13 + 7 + 2 unequal charges on the sphere S² with the Coulomb repulsion 1/r

22 classical particles lie on the unit sphere in ℝ³: 13 of kind A with charge q = 1, 7 of kind B with charge q = 3 and 2 of kind C with charge q = 10. A pair at chord distance r has the energy qq′ times 1/r. Enclose the lowest total energy E₀.

Bounds are rounded outwards (lower ones down, upper ones up). Unless stated otherwise, gaps come from the printed bounds, and shares of the gap are rounded so that they add up.

With t = x·y = 1 − r²/2, two unit charges have f(t) = 1/(2 − 2t)^(1/2). The zonal polynomials of S² are P₁ = t, P₂ = (3t² − 1)/2, P₃ = (5t³ − 3t)/2, P₄ = (35t⁴ − 30t² + 3)/8, … By the addition theorem, Σ_ij z_i z_j P_k(t_ij) ≥ 0 for any weights z.

First take z = q. Then any h = Σ c_k P_k ≤ f with c₁, c₂, … ≥ 0 gives E₀ ≥ [2916c₀ − 276h(1)]/2, as Σq = 54 and Σq² = 276. That is the Delsarte–Yudin problem for M = 243/23 ≈ 10.565 equal particles. If their low multipoles vanished, a particle's partners would have Σ t^j = M⟨t^j⟩ − 1, with the uniform average ⟨t^j⟩, that is −1, 2.5217, −1, 1.113, −1, … The best h of degree m touches f at the nodes t of their Gauss or Radau rule, with weights w, and proves 138 Σ w f. The table uses the unrounded t and w.
m | t (w) | f(t) | lower bound
1 | −0.105 (9.57) | 0.6728 | 888
2 | −1 (2.29), 0.178 (7.27) | 0.5000, 0.7798 | 940.7
3 | −0.657 (4.33), 0.353 (5.24) | 0.5493, 0.8788 | 963.1
4 | −1 (0.72), −0.514 (4.12), 0.389 (4.73) | 0.5000, 0.5746, 0.9044 | 966.2

A single h touches f at the same t for all pairs, whatever their charges. Instead give pairs of the kinds a and b their own h_ab = c_ab + Σ G_k[a, b] P_k ≤ f. If the matrices G_k are positive semidefinite, each multipole term T_k = ½ Σ_ij q_i q_j G_k[a_i, a_j] P_k(t_ij) is nonnegative, and E is a constant plus Σ_pairs qq′(f − h_ab) + Σ T_k. A certificate of degree 3, checked in interval arithmetic, is
h_AA = 0.8225 + 0.591 P₁ + 0.358 P₂ + 0.208 P₃
h_AB = 0.8247 + 0.557 P₁ + 0.316 P₂ + 0.153 P₃
h_AC = 0.8054 + 0.463 P₁ + 0.205 P₂ + 0.064 P₃
h_BB = 0.8213 + 0.526 P₁ + 0.28 P₂ + 0.113 P₃
h_BC = 0.7963 + 0.437 P₁ + 0.182 P₂ + 0.047 P₃
h_CC = 0.7649 + 0.364 P₁ + 0.119 P₂ + 0.02 P₃
The G_k pass an exact positivity test, with determinants 5.5×10⁻⁷, 2.2×10⁻⁷, 2.8×10⁻⁸. The constant is qq′c_ab for each pair, less ½q² Σ_k G_k[a, a] for each particle:
E₀ ≥ 78 × 0.8225 + 273 × 0.8247 + 260 × 0.8054 + 189 × 0.8213 + 420 × 0.7963 + 100 × 0.7649 − 6.5 × 1.157 − 31.5 × 0.919 − 100 × 0.503 = 978.0948.

Semidefinite programs give the best certificates. The middle columns are the dual optimum's nearest shell with at least 0.05 partners, as t (partners), and are uncertified.
degree | A around A | A around B | A around C | B around B | B around C | C around C | lower bound | seconds
1 | 0.053 (12) | 0.016 (13) | −0.127 (13) | −0.023 (6) | −0.172 (7) | −0.342 (1) | 891 | 0.06
2 | 0.395 (9.98) | 0.343 (10.55) | 0.136 (8.05) | 0.287 (4.08) | 0.064 (5.8) | −0.217 (1) | 948.8 | 0.09
3 | 0.63 (7.79) | 0.563 (5.81) | 0.275 (7.37) | 0.489 (3.47) | 0.178 (4.64) | −0.202 (0.62) | 978.6 | 0.1
5 | 0.781 (5.08) | 0.692 (2.38) | 0.39 (8.66) | 0.59 (3.37) | 0.242 (3.36) | −0.764 (1) | 994.38 | 0.2
8 | 0.846 (1.74) | 0.733 (3.4) | 0.477 (7.52) | 0.591 (2.62) | 0.242 (2.51) | −0.6 (0.38) | 998.434 | 0.4
13 | 0.837 (1.55) | 0.739 (3.26) | 0.489 (7.79) | 0.609 (2.56) | 0.28 (1.34) | −0.535 (0.55) | 998.816 | 0.6
22 | 0.837 (1.53) | 0.739 (3.29) | 0.489 (7.74) | 0.609 (2.52) | 0.281 (1.38) | −0.534 (0.52) | 998.818 | 1.6

The best of 800 numerical descents (point group C1) has its nearest pairs in these ranges (up to four in a row).
pairs | t (partners) | energy of all such pairs
A around A | 0.88 to 0.78 (1.85), 0.55 to 0.5 (0.77), 0.39 to 0.23 (1.23), 0.16 to −0.23 (3.08) | 66.2217
A around B | 0.78 to 0.64 (3.14), 0.47 to 0.41 (0.43), 0.34 to 0.28 (1.57), 0.18 to 0.11 (0.86) | 227.1132
A around C | 0.53 to 0.42 (6.5), 0.14 to 0.09 (1), 0.01 to −0.0004 (1), −0.1 (0.5) | 208.2448
B around B | 0.64 to 0.59 (2.29), 0.2 to 0.14 (0.57), 0.02 (0.29), −0.06 to −0.07 (0.57) | 156.3735
B around C | 0.31 to 0.24 (2.5), −0.15 (1), −0.21 (0.5), −0.32 (0.5) | 284.1680
C around C | −0.53 (1) | 57.1892
So 998.818 ≤ E₀ ≤ 999.311. Relative to the correlation energy (the 320.7 saved over random positions), the gap is 10% with a single h of degree 4, and with matrices 34% at degree 1, 16% at 2, 6.5% at 3, 1.5% at 5, 0.27% at 8, 0.15% at 13 and 0.15% at 22.

From unrounded values, the last gap comes from f − h on AB pairs (15%), T₃ (12%), f − h on AC pairs (9%), f − h on AA pairs (8%) and other terms, each no larger (56% in all). In the degree-22 certificate, the top eigenvectors of G₁, G₂, …, times the charges, weight a C 7.05, 4.63, 2.27, 0.31, −0.99, −1.49, −1.17, −0.13 times as much as an A, against the charge ratio 10.